From D towards DQG, one inequality at a time: triplet BeO at 1.8 Å, (6e, 7o)

The bond is stretched from 1.50 to 1.8 Å. H is the Coulomb Hamiltonian of 6 electrons in the 7 natural orbitals of a ³B₂ CASSCF/cc-pVDZ solution, with 3 inner orbitals (3 a₁) kept full. This finite model is defined by its integrals in double precision, and its lower bounds say nothing about the continuum.

Orbitals (C2v labels; main atomic weights; outer means beyond the valence shells):
1 (b₁): O 2pπ
2 (a₁): σ; O 2p 77%, Be 2s 13%
3 (a₁): σ on Be; Be 2s 72%, Be 2p 22%
4 (b₂): O 2pπ
5 (a₁): σ*; Be 2p 51%, Be 2s 10%, non-valence 29%
6 (b₁), 7 (b₂): partly outer O pπ

The determinant Φ with occupations |2211000⟩ and unpaired spins up lies at −89.4192 hartree. E is H's lowest triplet eigenvalue, in millihartree (mEh) from there, and −E will be called the correlation energy. Starting from the D lower bound, how much does each short violated inequality of type Q or G buy?

Energy bounds are rounded outwards (lower ones down, upper ones up). The gaps and percentages that follow come from the printed numbers.

⟨H⟩ is linear in the one- and two-electron density matrices (the moments), so its minimum under conditions that every state obeys is a lower bound, here certified in interval arithmetic. The minimizing moments are called the optimum. With annihilators a, occupations n = a†a and their total N, ⟨B†B⟩ ≥ 0 for any linear combination B of monomials aa (D), a†a† (Q) or a†a (G). With S_z = S = 1, the sum rules are ⟨X(N↑ − 4)⟩ = ⟨X(N↓ − 2)⟩ = ⟨XS₊⟩ = 0 for X = 1 or a†a.

Full CI (150 ³B₂ functions) gives a state Ψ with the leading weights |2211000⟩ 0.964, |1111110⟩ 0.0085, |2011200⟩ 0.0072, |0211020⟩ 0.0052, |1210011⟩ 0.0040, |2110101⟩ 0.0037 and occupations 1.973, 1.966, 1.001, 0.992, 0.032, 0.026, 0.009. Another triplet lies only about 2.1 mEh higher, so an optimum may resemble a mixture of states more than Ψ. Ψ proves E ≤ −77.58 and is numerically exact, so a lower bound's gap to that is its own slack. D gives E ≥ −1803.0, a gap of 2224% of the correlation energy, and DQG gives E ≥ −83.56 (7.7%, in 0.2 s). Each step below finds a few monomials that expose a violation in the last optimum, imposes the condition on all their combinations (a small block of its matrix), and minimizes again. Progress is given as a share of the way from D to DQG. Moments are uncertified, and those of the D optimum include the occupations 0.001, 2.370, 2.973, 0.001, 0.653, 0.001, 0.001.

Step 1. The optimum violates G on orbitals 2 [σ] and 3 [σ on Be]. For B = a†₃↑a₂↑, B†B = n₂↑(1−n₃↑) = n₂↑ − n₂↑n₃↑ has the mean 0.001 in Ψ, but −3.110 in that optimum. Then E ≥ −1629.4, up by 173.6, and 10% of the way.

Step 2. The optimum violates G on orbitals 1 [O 2pπ] and 3 [σ on Be]. For B = a†₃↑a₁↑, B†B = n₁↑(1−n₃↑) = n₁↑ − n₁↑n₃↑ has the mean 0.001 in Ψ, but −2.512 in that optimum. Then E ≥ −1628.7, up by 0.7, and 10% of the way.

Step 3. The optimum violates G on orbitals 3 [σ on Be] and 4 [O 2pπ]. For B = a†₃↑a₄↑, B†B = (1−n₃↑)n₄↑ = n₄↑ − n₃↑n₄↑ has the mean 0.001 in Ψ, but −2.779 in that optimum. Then E ≥ −1559.6, up by 69.1, and 14% of the way.

Step 4. The optimum violates G on orbitals 1 [O 2pπ] and 2 [σ]. For B = a†₂↑a₁↑, B†B = n₁↑(1−n₂↑) = n₁↑ − n₁↑n₂↑ has the mean 0.013 in Ψ, but −1.131 in that optimum. Then E ≥ −1551.2, up by 8.4, and 15% of the way.

Step 5. The optimum violates G on orbitals 2 [σ] and 4 [O 2pπ]. For B = a†₂↑a₄↑, B†B = (1−n₂↑)n₄↑ = n₄↑ − n₂↑n₄↑ has the mean 0.013 in Ψ, but −1.188 in that optimum. Then E ≥ −1476.7, up by 74.5, and 19% of the way.

Step 6. The optimum violates Q on orbital 3 [σ on Be]. For B = a†₃↑a†₃↓, B†B = (1−n₃↑)(1−n₃↓) = 1 − n₃↑ − n₃↓ + n₃↑n₃↓ has the mean 0.001 in Ψ, but −0.860 in that optimum. Then E ≥ −1241.6, up by 235.1, and 33% of the way.

Step 7. The optimum violates Q on orbitals 2 [σ] and 3 [σ on Be]. Take B₁ = a†₃↑a†₃↓ and B₂ = a†₂↑a†₃↓.
rounded mean of | Ψ | after step 6
B₁†B₁ = (1−n₃↑)(1−n₃↓) = 1 − n₃↑ − n₃↓ + n₃↑n₃↓ | 0.001 | 0.000
B₂†B₂ = (1−n₂↑)(1−n₃↓) = 1 − n₂↑ − n₃↓ + n₂↑n₃↓ | 0.014 | −0.163
B₁†B₂ = −(1 − n₃↓)a†₂↑a₃↑ | −0.003 | −0.737
The last column's −0.163 for B₂ is already impossible, and the cross term makes it worse. For B = B₁ + B₂, ⟨B†B⟩ = 0.000 − 0.163 − 2×0.737 = −1.637, against 0.009 in Ψ. Then E ≥ −1116.4, up by 125.2, and 40% of the way.

Step 8. The optimum violates G on orbitals 1 [O 2pπ], 2 [σ] and 3 [σ on Be]. Take B₁ = a†₁↑a₃↑ and B₂ = a†₁↑a₂↑.
rounded mean of | Ψ | after step 7
B₁†B₁ = (1−n₁↑)n₃↑ = n₃↑ − n₁↑n₃↑ | 0.013 | −0.037
B₂†B₂ = (1−n₁↑)n₂↑ = n₂↑ − n₁↑n₂↑ | 0.011 | −0.136
B₁†B₂ = (1 − n₁↑)a†₃↑a₂↑ | 0.001 | 0.796
The last column's −0.136 for B₂ is already impossible, and the cross term makes it worse. For B = B₁ − B₂, ⟨B†B⟩ = −0.037 − 0.136 − 2×0.796 = −1.765, against 0.022 in Ψ. Then E ≥ −1116.2, up by 0.2, and 40% of the way.

Step 9. The optimum violates Q on orbitals 2 [σ] and 3 [σ on Be]. Take B₁ = a†₂↓a†₃↑ and B₂ = a†₂↑a†₂↓.
rounded mean of | Ψ | after step 8
B₁†B₁ = (1−n₂↓)(1−n₃↑) = 1 − n₂↓ − n₃↑ + n₂↓n₃↑ | 0.001 | −0.064
B₂†B₂ = (1−n₂↑)(1−n₂↓) = 1 − n₂↑ − n₂↓ + n₂↑n₂↓ | 0.009 | −0.173
B₁†B₂ = (1 − n₂↓)a†₂↑a₃↑ | 0.002 | −0.644
The last column's −0.173 for B₂ is already impossible, and the cross term makes it worse. For B = B₁ + B₂, ⟨B†B⟩ = −0.064 − 0.173 − 2×0.644 = −1.525, against 0.014 in Ψ. Then E ≥ −1102.8, up by 13.4, and 41% of the way.

Step 10. The optimum violates G on orbitals 1 [O 2pπ] and 2 [σ]. Take B₁ = a†₁↑a₂↓ and B₂ = a†₂↑a₁↓.
rounded mean of | Ψ | after step 9
B₁†B₁ = (1−n₁↑)n₂↓ = n₂↓ − n₁↑n₂↓ | 0.009 | 0.107
B₂†B₂ = n₁↓(1−n₂↑) = n₁↓ − n₁↓n₂↑ | 0.011 | −0.092
B₁†B₂ = a†₂↓a₁↑a†₂↑a₁↓ = −a†₂↑a†₂↓a₁↓a₁↑ | −0.002 | 0.780
The last column's −0.092 for B₂ is already impossible, and the cross term makes it worse. For B = B₁ − B₂, ⟨B†B⟩ = 0.107 − 0.092 − 2×0.780 = −1.545, against 0.024 in Ψ. Then E ≥ −1097.5, up by 5.3, and 41% of the way.

Some later steps, taken in the same way:
step | type | the block's lowest eigenvalue | E ≥ | of the way | gap over −E
15 | G | −0.56 | −1012.6 | 46% | 1205%
20 | G | −0.28 | −931.6 | 51% | 1101%
30 | G | −0.40 | −867.5 | 54% | 1018%
40 | G | −0.23 | −830.8 | 57% | 971%

At step 10, withdrawing the block of step 1, 2, 3, 4, 5, 6, 7, 8, 9 or 10 would cost 12.4, under 0.1, under 0.1, 26.4, 111.5, under 0.1, 128.7, under 0.1, 14.4 or 5.3 mEh. After step 40, the whole matrices still have an eigenvalue of −0.30 in Q and −1.5 in G.